Two-electron density-matrix bounds for malonaldehyde enol (C₃H₄O₂), (12e, 11o)

The model geometry is planar Cs, with these bond lengths in Å: C1–O1 1.31; C1–C2 1.36; C2–C3 1.43; C3–O2 1.23; O1–H1 1.00; C1–H2 1.09; C2–H3 1.07; C3–H4 1.10. Angles: O1–C1–C2 124°, C3–C2–C1 120°, O2–C3–C2 124°, H2–C1–C2 122°, H3–C2–C1 121°, H1–O1–C1 107°, H4–C3–C2 116°. Dihedrals: O1–C1–C2–C3 0°, O2–C3–C2–C1 0°, H1–O1–C1–C2 0°. H is the Coulomb Hamiltonian of 12 electrons in the 11 natural orbitals of a ¹A′ CASSCF/cc-pVDZ solution, with 13 inner orbitals (13 a′) kept full. This finite model is defined by its integrals in double precision, and its lower bounds say nothing about the continuum.

Orbitals (Cs labels; main atomic weights):
1 (a″): O1 2pπ
2 (a′): σ(C2–C3, C3–O2); C3 2s 42%, C2 2p 26%, O2 2p 12%
3 (a′): σ(C2–C3, C3–H4); C3 2p 47%, H4 1s 31%
4 (a′): σ(C3–O2); O2 2p 50%, C3 2p 37%
5 (a″): π(C–C, C–O); C3 2p 33%, C2 2p 30%, O2 2p 27%
6 (a″): mixed π; O2 2p 42%, C2 2p 30%
7 (a″): π*(C–O, C–C); C1 2p 35%, C3 2p 30%, O2 2p 20%
8 (a″): π*(C–C, C–O); C2 2p 33%, C3 2p 31%, C1 2p 21%
9 (a′): σ*(C3–O2, C3–H4); C3 2s 43%, O2 2p 19%, C3 2p 10%
10 (a′): σ*(C3–H4); H4 1s 42%, C3 2p 39%
11 (a′): σ*(C2–C3); C3 2p 40%, C2 2p 25%, C2 2s 18%

The determinant Φ with occupations |22222200000⟩ lies at −265.6513 hartree. E is H's lowest singlet eigenvalue, in millihartree (mEh) from there, and −E will be called the correlation energy. How closely does each positivity condition bound E, and what does it forbid?

Energy bounds are rounded outwards (lower ones down, upper ones up). The gaps and percentages that follow come from the printed numbers, and are rounded down where marked ≥.

⟨H⟩ is linear in the one- and two-electron density matrices (the moments), so its minimum under conditions that every state obeys is a lower bound, here certified in interval arithmetic. The minimizing moments are called the optimum. With annihilators a, occupations n = a†a and their total N, ⟨B†B⟩ ≥ 0 for any linear combination B of monomials aa (D), a†a† (Q) or a†a (G). For aaa (T1) or a†aa (T2), the three-electron terms cancel in ⟨B†B + BB†⟩ ≥ 0. The moments are spin-invariant, and obey the sum rules ⟨X(N − 12)⟩ = ⟨XS_z⟩ = 0 for X = 1 or a†a. So the 12 electrons form 21 singlet and 45 triplet pairs, and the 10 holes 15 and 30. The 1,957 distinct moments fill blocks of these sizes.
operators | A′ | A″
D, Q, spin 0 | 36 | 30
D, Q, spin 1 | 25 | 30
G, spin 0 | 61 | 60
G, spin 1 | 61 | 60
T1, spin 1/2 | 220 | 220
T1, spin 3/2 | 80 | 85
T2, spin 1/2 | 666 | 665
T2, spin 3/2 | 300 | 305

H couples Φ by V = 131 mEh to a function with occupations |22221111000⟩ that lies Δ = 1169 above it, so those two alone reach about Δ/2 − √(V² + Δ²/4) = −15. Full CI (30,592 ¹A′ functions) gives a state Ψ with the leading weights |22222200000⟩ 0.909, |22221111000⟩ 0.020, |22222020000⟩ 0.017, |22220220000⟩ 0.0050, |22222002000⟩ 0.0042, |22220202000⟩ 0.0032 and occupations 1.998, 1.985, 1.979, 1.976, 1.950, 1.924, 0.080, 0.048, 0.024, 0.019, 0.016. Ψ proves E ≤ −139.899 and is numerically exact, so a lower bound's gap to that is its own slack. Among cheaper upper bounds, CISD (256 functions) gives −130.1, CISDT (1,756 functions) gives −131.5 and CISDTQ (6,814 functions) gives −139.58.

In the ladder, Pauli caps each spin orbital at one electron. An eigenvalue is the least value of a condition's mean square over B with coefficients of norm 1, and the last column has those below −10⁻⁵ of the next two conditions, at each optimum.
conditions | E ≥ | gap | gap over −E | seconds | eigenvalues
D | −9384 | 9244.101 | 6608% | 2.1 | Q −5.0, G −30
D+Pauli | −7970 | 7830.101 | 5597% | 2.0 | Q −1.0, G −10
DQ | −1350 | 1210.101 | 865% | 2.2 | G −3.1, T1 −0.49
DG | −175.3 | 35.401 | 25% | 3.5 | Q −0.037, T1 −0.035
DQG | −165.1 | 25.201 | 18% | 4.0 | T1 −0.010, T2 −0.019
DQG+T1 | −148.60 | 8.701 | 6.2% | 7.3 | T2 −0.0057
DQG+T2 | −140.630 | 0.731 | 0.52% | 105 | T1 −0.00007
DQG+T1+T2 | −140.623 | 0.724 | 0.52% | 108 | –

D alone lets orbital 2 [σ(C2–C3, C3–O2)] hold 5.07 electrons, and Pauli closes 15% of the D gap.

The D+Pauli optimum violates Q, for example on orbital 1 [O1 2pπ]. For B = a†₁↑a†₁↓, B†B = (1−n₁↑)(1−n₁↓) = 1 − n₁↑ − n₁↓ + n₁↑n₁↓ has the mean 0.001 in Ψ, but −0.982 in that optimum. In all, Q closes 85% of the D+Pauli gap. Imposing this inequality alone gives E ≥ −7446, or 7.9% of the gain from Q.

The DQ optimum violates G, for example on orbitals 7 [π*(C–O, C–C)] and 8 [π*(C–C, C–O)]. Take B₁ = a†₈↑a₇↓ and B₂ = a†₇↑a₈↓.
rounded mean of | Ψ | DQ
B₁†B₁ = n₇↓(1−n₈↑) = n₇↓ − n₇↓n₈↑ | 0.029 | 0.074
B₂†B₂ = (1−n₇↑)n₈↓ = n₈↓ − n₇↑n₈↓ | 0.013 | 0.005
B₁†B₂ = a†₇↓a₈↑a†₇↑a₈↓ = −a†₇↑a†₇↓a₈↓a₈↑ | −0.013 | 0.677
In the last column the cross term's size exceeds the Cauchy–Schwarz limit √(0.074×0.005) = 0.019. For B = B₁ − B₂, ⟨B†B⟩ = 0.074 + 0.005 − 2×0.677 = −1.275, against 0.068 in Ψ. In all, G closes 98% of the DQ gap. Imposing this 2×2 block alone gives E ≥ −1346, or 0.3% of the gain from G. All of G on these 2 orbitals gives E ≥ −1343, or 0.6% of that gain.

The DG optimum violates Q, for example on orbitals 2 [σ(C2–C3, C3–O2)], 6 [mixed π] and 7 [π*(C–O, C–C)]. Take B₁ = a†₇↑a†₇↓, B₂ = a†₆↑a†₆↓ and B₃ = a†₂↑a†₂↓.
rounded mean of | Ψ | DG
B₁†B₁ = (1−n₇↑)(1−n₇↓) = 1 − n₇↑ − n₇↓ + n₇↑n₇↓ | 0.945 | 0.933
B₂†B₂ = (1−n₆↑)(1−n₆↓) = 1 − n₆↑ − n₆↓ + n₆↑n₆↓ | 0.023 | 0.029
B₃†B₃ = (1−n₂↑)(1−n₂↓) = 1 − n₂↑ − n₂↓ + n₂↑n₂↓ | 0.003 | 0.008
B₁†B₂ = a₇↓a₇↑a†₆↑a†₆↓ = a†₆↑a†₆↓a₇↓a₇↑ | −0.131 | −0.161
B₁†B₃ = a₇↓a₇↑a†₂↑a†₂↓ = a†₂↑a†₂↓a₇↓a₇↑ | −0.014 | −0.065
B₂†B₃ = a₆↓a₆↑a†₂↑a†₂↓ = a†₂↑a†₂↓a₆↓a₆↑ | 0.003 | −0.001
For B = B₁ + 4B₂ + 4B₃, the last column gives ⟨B†B⟩ = 0.933 + 16×0.029 + 16×0.008 − 8×0.161 − 8×0.065 − 32×0.001 = −0.315, against 0.297 in Ψ. In all, Q closes 29% of the DG gap. Imposing this 3×3 block alone gains next to nothing. All of Q on these 3 orbitals gains next to nothing.

The DQG optimum violates T1, for example on orbitals 2 [σ(C2–C3, C3–O2)], 3 [σ(C2–C3, C3–H4)], 9 [σ*(C3–O2, C3–H4)], 10 [σ*(C3–H4)] and 11 [σ*(C2–C3)]. Take B₁ = a₁₀↑a₉↑a₃↑ and B₂ = a₁₁↑a₁₀↑a₂↑ (braces are anticommutators).
rounded mean of | Ψ | DQG
{B₁†, B₁} = n₃↑n₉↑n₁₀↑ + (1−n₃↑)(1−n₉↑)(1−n₁₀↑) = 1 − n₃↑ − n₉↑ − n₁₀↑ + n₃↑n₉↑ + n₃↑n₁₀↑ + n₉↑n₁₀↑ | 0.0040 | 0.0039
{B₂†, B₂} = n₂↑n₁₀↑n₁₁↑ + (1−n₂↑)(1−n₁₀↑)(1−n₁₁↑) | 0.0037 | 0.0013
{B₁†, B₂} = −[n₁₀↑ + (1−n₁₀↑)]a†₃↑a†₉↑a₁₁↑a₂↑ = −a†₃↑a†₉↑a₁₁↑a₂↑ | −0.0027 | −0.0037
In the last column the cross term's size exceeds the Cauchy–Schwarz limit √(0.0039×0.0013) = 0.0023. For B = B₁ + B₂, ⟨B†B + BB†⟩ = 0.0039 + 0.0013 − 2×0.0037 = −0.0022, against 0.0023 in Ψ. In all, T1 closes 65% of the DQG gap. Imposing this 2×2 block alone gains next to nothing. All of T1 on these 5 orbitals gives E ≥ −163.7, or 8.5% of the gain from T1.

The DQG optimum violates T2, for example on orbitals 2 [σ(C2–C3, C3–O2)], 5 [π(C–C, C–O)] and 10 [σ*(C3–H4)]. Take B₁ = a†₂↓a₁₀↓a₅↑ and B₂ = a†₅↓a₁₀↓a₂↑.
rounded mean of | Ψ | DQG
{B₁†, B₁} = (1−n₂↓)n₅↑n₁₀↓ + n₂↓(1−n₅↑)(1−n₁₀↓) = n₂↓ − n₂↓n₅↑ − n₂↓n₁₀↓ + n₅↑n₁₀↓ | 0.0238 | 0.0242
{B₂†, B₂} = n₂↑(1−n₅↓)n₁₀↓ + (1−n₂↑)n₅↓(1−n₁₀↓) | 0.0056 | −0.0001
{B₁†, B₂} = −[n₁₀↓ + (1−n₁₀↓)]a†₅↑a†₅↓a₂↓a₂↑ = −a†₅↑a†₅↓a₂↓a₂↑ | −0.0022 | −0.0054
The last column's −0.0001 for B₂ is already impossible, and the cross term makes it worse. For B = B₁ + 3B₂, ⟨B†B + BB†⟩ = 0.0242 − 9×0.0001 − 6×0.0054 = −0.0091, against 0.0610 in Ψ. In all, T2 closes 97% of the DQG gap. Imposing this 2×2 block alone gains next to nothing. All of T2 on these 3 orbitals gains next to nothing.

The DQG+T1 optimum violates T2, for example on orbitals 1 [O1 2pπ], 6 [mixed π], 7 [π*(C–O, C–C)] and 8 [π*(C–C, C–O)]. Take B₁ = n₁↑a₈↑, B₂ = n₁↓a₈↑, B₃ = a†₇↑a₆↑a₁↑ and B₄ = a†₁↓a₇↓a₁↑, with {B₂†, B₃} = 0.
rounded mean of | Ψ | DQG+T1
{B₁†, B₁} = n₁↑n₈↑ + n₁↑(1−n₈↑) = n₁↑ | 0.998811 | 0.998092
{B₂†, B₂} = n₁↓n₈↑ + n₁↓(1−n₈↑) | 0.998811 | 0.998092
{B₃†, B₃} = n₁↑n₆↑(1−n₇↑) + (1−n₁↑)(1−n₆↑)n₇↑ | 0.946545 | 0.944107
{B₄†, B₄} = n₁↑(1−n₁↓)n₇↓ + (1−n₁↑)n₁↓(1−n₇↓) | 0.000198 | 0.000233
{B₁†, B₂} = n₁↑n₁↓n₈↑ + n₁↑n₁↓(1−n₈↑) = n₁↑n₁↓ | 0.998631 | 0.997772
{B₁†, B₃} = −a†₇↑a₆↑a₁↑a†₁↑a†₈↑a₁↑ = a†₇↑a†₈↑a₆↑a₁↑ | 0.007200 | 0.010108
{B₁†, B₄} = −a†₁↓a₇↓a₁↑a†₁↑a†₈↑a₁↑ = a†₁↓a†₈↑a₇↓a₁↑ | −0.000038 | −0.000192
{B₂†, B₄} = −a†₁↓a†₈↑a₁↓a†₁↓a₇↓a₁↑ = −a†₁↓a†₈↑a₇↓a₁↑ | 0.000038 | 0.000192
{B₃†, B₄} = −[n₁↑ + (1−n₁↑)]a†₁↓a†₆↑a₇↓a₇↑ = −a†₁↓a†₆↑a₇↓a₇↑ | −0.001648 | −0.001209
For B = 72B₁ − 72B₂ − B₃ + 108B₄, the last column gives ⟨B†B + BB†⟩ = 5184×0.998092 + 5184×0.998092 + 0.944107 + 11664×0.000233 − 10368×0.997772 − 144×0.010108 − 15552×0.000192 − 15552×0.000192 + 216×0.001209 = −0.186797, against 3.259473 in Ψ. In all, T2 closes 92% of the DQG+T1 gap. Imposing this 4×4 block alone gains next to nothing. All of T2 on these 4 orbitals gains next to nothing.

The optima's moments, here and above, are uncertified. In this selection, n with no arrow counts both spins, and S is an orbital's spin.
rounded mean of | Ψ | DQG+T1+T2 | DQG+T1 | DQG | DQ
n₁ | 1.998 | 1.998 | 1.996 | 1.997 | 1.554
n₂ | 1.985 | 1.984 | 1.983 | 1.976 | 1.234
n₃ | 1.979 | 1.978 | 1.974 | 1.974 | 1.309
n₄ | 1.976 | 1.976 | 1.973 | 1.974 | 1.236
n₅ | 1.950 | 1.950 | 1.948 | 1.943 | 1.168
n₆ | 1.924 | 1.924 | 1.920 | 1.912 | 1.123
n₇ | 0.080 | 0.081 | 0.090 | 0.095 | 1.039
n₈ | 0.048 | 0.049 | 0.050 | 0.056 | 0.902
n₉ | 0.024 | 0.025 | 0.028 | 0.028 | 0.826
n₁₀ | 0.019 | 0.019 | 0.020 | 0.024 | 0.791
n₁₁ | 0.016 | 0.016 | 0.018 | 0.023 | 0.819
a†₇↑a†₇↓a₆↓a₆↑ | −0.131 | −0.132 | −0.138 | −0.155 | 0.218
a†₇↑a†₇↓a₅↓a₅↑ | −0.071 | −0.071 | −0.069 | −0.065 | −0.236
a†₈↑a†₈↓a₆↓a₆↑ | −0.065 | −0.065 | −0.065 | −0.073 | −0.240
S₇·S₈ | −0.015 | −0.015 | −0.012 | −0.009 | 0.598
S₅·S₆ | −0.015 | −0.015 | −0.012 | −0.010 | 0.083

So −140.623 ≤ E ≤ −139.899. CISD provably holds at least 130.1/165.1 ≥ 78.8% of the correlation energy by DQG, and 130.1/140.623 ≥ 92.5% by DQG+T1+T2.